Weighted cluster bounds for the Hubbard model of poly(2,5-pyrazinylene amine)

An infinite chain of C4H3N3 units is modelled by one π orbital on each of the sites A, C, D, F (carbon); B, E (imine nitrogen); G (NH). Each cell's bonds, with the far end's cell offset in brackets, are of four types:
  α: A–B, D–E, with t = 2.4
  β: A–F, C–D, with t = 2.4
  γ: B–C, E–F, with t = 2.4
  δ: D–G, G–A(1), with t = 2.1
Coordination numbers are 3 for A and D, and 2 for B, C, E, F and G.

  H = −Σ_bonds t T_ij + Σ_sites [(U/2) q_i² + ε q_i],

with T_ij = Σ_σ (c†_iσ c_jσ + h.c.) and q_i = n_i − Z_i. Here U = 6; ε = 0, Z = 1 on A, C, D and F; ε = −1.2, Z = 1 on B and E; ε = −1, Z = 2 on G. Energies are in eV. There are n = 8/7 electrons per site, or 8 per cell, and e is the ground-state energy per site. How well do clusters of 2 to 7 sites, and stars, bound e from below?

Bounds are rounded outwards (lower ones down, upper ones up), and levels are rounded down unless marked “about”; a tiny safety margin can shift even round values. Unless stated otherwise, gaps and percentages come from the printed numbers.

Single bonds. Sharing each site's terms equally among its bonds writes H − μ Σ q_i, with μ = 3, as a sum of two-site operators h.
  α, 2 per cell (1 = A, 2 = B): h = −2.4 T_12 + q_1² + 1.5 q_2² − q_1 − 2.1 q_2. With N = 0 to 4 electrons the lowest levels are 5.6, 2.8 − 0.8√10 ≥ 0.2701, −3.7830, −0.3 − 0.3√65 ≥ −2.7187 and −0.6.
  β, 2 per cell (1 = A, 2 = F): h = −2.4 T_12 + q_1² + 1.5 q_2² − q_1 − 1.5 q_2. The levels are 5, 2.5 − 0.1√601 ≥ 0.0484, −3.7252, −2.4 and 0.
  γ, 2 per cell (1 = B, 2 = C): h = −2.4 T_12 + 1.5(q_1² + q_2²) − 2.1 q_1 − 1.5 q_2. The levels are 6.6, 3.3 − 0.3√65 ≥ 0.8813, −3.5483, −0.3 − 0.3√65 ≥ −2.7187 and −0.6.
  δ, 2 per cell (1 = D, 2 = G): h = −2.1 T_12 + q_1² + 1.5 q_2² − q_1 − 2 q_2. The levels are 12, 7.75 − 0.15√421 ≥ 4.6722, −0.6528, 1.75 − 0.35√61 ≥ −0.9836 and 0.
A cell has ⟨Σ q_i⟩ = 0, so e ≥ [2 × (−3.783) + 2 × (−3.7252) + 2 × (−3.5483) + 2 × (−0.9836)]/7 ≥ −3.4401.

Stars. Give each site its own terms and half of each of its bonds. Its neighbours then enter through a single orbital 2, with hopping ½√(Σt²).
  A and D: Σt² = 2 × 2.4² + 2.1², so h = −√3.9825 T_12 + 3 q_1², with lowest level 1.5 − 0.3√202 ≥ −2.7639 at N = 2.
  B and E: Σt² = 2 × 2.4², so h = −√2.88 T_12 + 3 q_1² − 1.2 q_1, with lowest level −2.2940 at N = 2.
  C and F: Σt² = 2 × 2.4², so h = −√2.88 T_12 + 3 q_1², with lowest level 1.5 − 0.9√17 ≥ −2.2108 at N = 2.
  G: Σt² = 2 × 2.1², so h = −√2.205 T_12 + 3 q_1² − q_1, with lowest level −0.9479 at N = 2.
So e ≥ [2 × (−2.7639) + 2 × (−2.2940) + 2 × (−2.2108) − 0.9479]/7 ≥ −2.2122.

Upper bounds come from trial states. Uncorrelated sites, filled at random so as to minimize just the on-site terms, have energy 0. A Hartree–Fock state with no appreciable local spins and about equal densities on equivalent sites gives e ≤ −1.6566. Matrix-product states of bond dimension 16, 40 and 100 give e ≤ −1.8227, −1.8612 and −1.8624. A gap is the distance from a lower bound to −1.8624, relative to the energy 1.8624 gained over the uncorrelated sites.

Anderson's clusters. Averaging a ground state over the lattice's symmetries keeps its energy and gives equivalent terms equal means. The equivalent sites are A ~ D, B ~ E and C ~ F. So if a cluster operator h has the same total coefficient, for each type of term, as one cell of H − μ Σ q_i, then 7e = ⟨h⟩, which is at least the lowest level λ of h over all sectors of particle number and Sᶻ. Each bound has its own best μ, and a cluster's means refer to a mixture of the lowest states of h with the right density. Several clusters (I, II, …) may share h, and then their λ add. In equal sharing, each of them counts once for every symmetric copy that it has per cell. The table gives the lower bound on e when each total is shared equally, and when the shares are optimized. Sites are named by position, so B1 is site B of cell 1.
row | sites | shape | bonds | largest sector | equal weights | optimized | gap | seconds
(a) | A0 B0 F0; A0 B0 C0; C0 D0 G0 | path; path; path | 1α 1β; 1α 1γ; 1β 1δ | 9 | −2.6131 | −2.4145 | 30% | 0.5
(b) | A0 B0 C0; C0 D0 G0; A0 E0 F0 | path; path; path | 1α 1γ; 1β 1δ; 1β 1γ | 9 | −2.6131 | −2.4178 | 30% | 0.5
(c) | C0 D0 E0 G0; A0 B0 C0 D0; C0 D0 G0 A1 | star; path; path | 1α 1β 1δ; 1α 1β 1γ; 1β 2δ | 36 | −2.3878 | −2.1340 | 15% | 1
(d) | B0 C0 D0 E0 G0; D0 E0 F0 G0 A1 | tree; path | 1α 1β 1γ 1δ; 1α 1γ 2δ | 100 | −2.2544 | −2.1022 | 13% | 1
(e) | B0 C0 D0 E0 F0 G0; B0 C0 D0 E0 G0 A1 | tree; tree | 1α 1β 2γ 1δ; 1α 1β 1γ 2δ | 400 | −2.1426 | −1.9480 | 4.6% | 3
(f) | B0 C0 D0 E0 F0 G0 A1 | tree | 1α 1β 2γ 2δ | 1225 | −2.1041 | −1.9291 | 3.6% | 2
Optimized, (d) with 5 sites beats every equal-weight row.

Number the sites as listed, from 1. Row (a) has bonds α 12, β 13 in I, α 12, γ 23 in II and β 12, δ 23 in III. Its optimized weights, at μ = −0.27, round to
  h on I = −1.58 T_12 − 2.28 T_13 + 2.85 q_1² − 0.22 q_2² + 1.33 q_3² + 0.04 q_2 + 0.04 q_1 − 0.16 q_3.
  h on II = −3.22 T_12 − 4.8 T_23 − 0.47 q_1² + 6.22 q_2² + 2.79 q_3² − 1.9 q_2 + 0.25 q_1 − 0.84 q_3.
  h on III = −2.52 T_12 − 4.2 T_23 + 3.62 q_2² + 1.88 q_1² + 3 q_3² − 0.73 q_3 + 0.25 q_2 + 1.54 q_1.
With 0, 1, 2, … electrons the lowest levels are about 4.04, −0.81, −3.902, −3.902, −3.898, −0.94, 3.88 on I; 11.03, −0.75, −8.113, −8.111, −8.114, −2.77, 6.05 on II; 17.17, 5.24, −3.43, −4.889, −4.888, 0.11, 7.29 on III. The proved minima give e ≥ [−3.9023 − 8.1137 − 4.8892]/7 ≥ −2.4151. A separate certificate, not shown, has less rounded coefficients, and its own minima over all particle numbers give −2.4145.

Row (f) has bonds α 34, β 23, γ 12 45, δ 36 67. In its certificate, at μ = 0.13, h is the sum over rows of the coefficient times the average of the operators.
operators | equal share | mean at equal shares (uncertified) | optimized coefficient, rounded
T_ij on γ bonds, total −4.8:
  T_12 | 1/2 | 1.19 | −2.38
  T_45 | 1/2 | 1.16 | −2.42
T_ij on δ bonds, total −4.2:
  T_36 | 1/2 | 0.48 | −3.44
  T_67 | 1/2 | 0.59 | −0.76
q_i² on A and D, total 6:
  q_3² | 1/2 | 0.41 | 6.21
  q_7² | 1/2 | 0.09 | −0.21
q_i² on B and E, total 6:
  q_1² | 1/2 | 0.22 | 0.99
  q_4² | 1/2 | 0.37 | 5.01
q_i² on C and F, total 6:
  q_2² | 1/2 | 0.36 | 4.97
  q_5² | 1/2 | 0.20 | 1.03
q_i on B and E, total −2.66:
  q_1 | 1/2 | 0.08 | −0.59
  q_4 | 1/2 | 0.08 | −2.07
q_i on A and D, total −0.26:
  q_3 | 1/2 | −0.03 | −0.15
  q_7 | 1/2 | 0.05 | −0.11
q_i on C and F, total −0.26:
  q_2 | 1/2 | −0.02 | −0.02
  q_5 | 1/2 | −0.03 | −0.24
The terms that leave no choice add −4.8 T_34 − 4.8 T_23 + 3 q_6² − 1.13 q_6.
The levels are about 35.44, 20.76, 8.19, 0.12, −5.41, −9.63, −12.84, −13.503, −13.504, −13.505, −13.08, −10.82, −7.05, 2.28, 14.82. The proved minimum gives e ≥ −13.5052/7 ≥ −1.9294. A separate certificate with less rounded coefficients gives −1.9291. Equal weights let ⟨q_3²⟩ exceed ⟨q_7²⟩ by 0.32, and the optimum brings both to about 0.36.

Reweighting (f) gains 0.1750, or 72% of its gap at equal weights. By the unrounded bounds of separate runs, reweighting only q_i² gives 63% of that gain, only q_i gives 3% and only T_ij gives 1%. Reweighting all but q_i² gives 4%, all but q_i gives 96% and all but T_ij gives 74%.

The gap 0.0667 of (f) splits among the terms of H by the difference of their uncertified means:
term | coefficient per site | mean in the bound | in the best trial state | part of the gap
T_ij on α bonds | −24/35 | 1.1434 | 1.1778 | −0.024
T_ij on β bonds | −24/35 | 1.1456 | 1.1754 | −0.020
T_ij on γ bonds | −24/35 | 1.3052 | 1.2331 | 0.049
T_ij on δ bonds | −0.6 | 0.7199 | 0.5477 | 0.103
q_i² on A and D | 6/7 | 0.3599 | 0.3509 | −0.008
q_i² on B and E | 6/7 | 0.3473 | 0.3438 | −0.003
q_i² on C and F | 6/7 | 0.3291 | 0.3297 | 0.001
q_i² on G | 3/7 | 0.2160 | 0.1510 | −0.028
q_i on B and E | −12/35 | 0.1245 | 0.1113 | 0.005
q_i on G | −1/7 | −0.2047 | −0.1454 | −0.008

Result: −1.9291 ≤ e ≤ −1.8624 eV, a gap of 3.6%. The lower bound comes from the separate certificate for row (f). The best mean-field energy found, −1.6566, is too high by 0.2058 to 0.2725.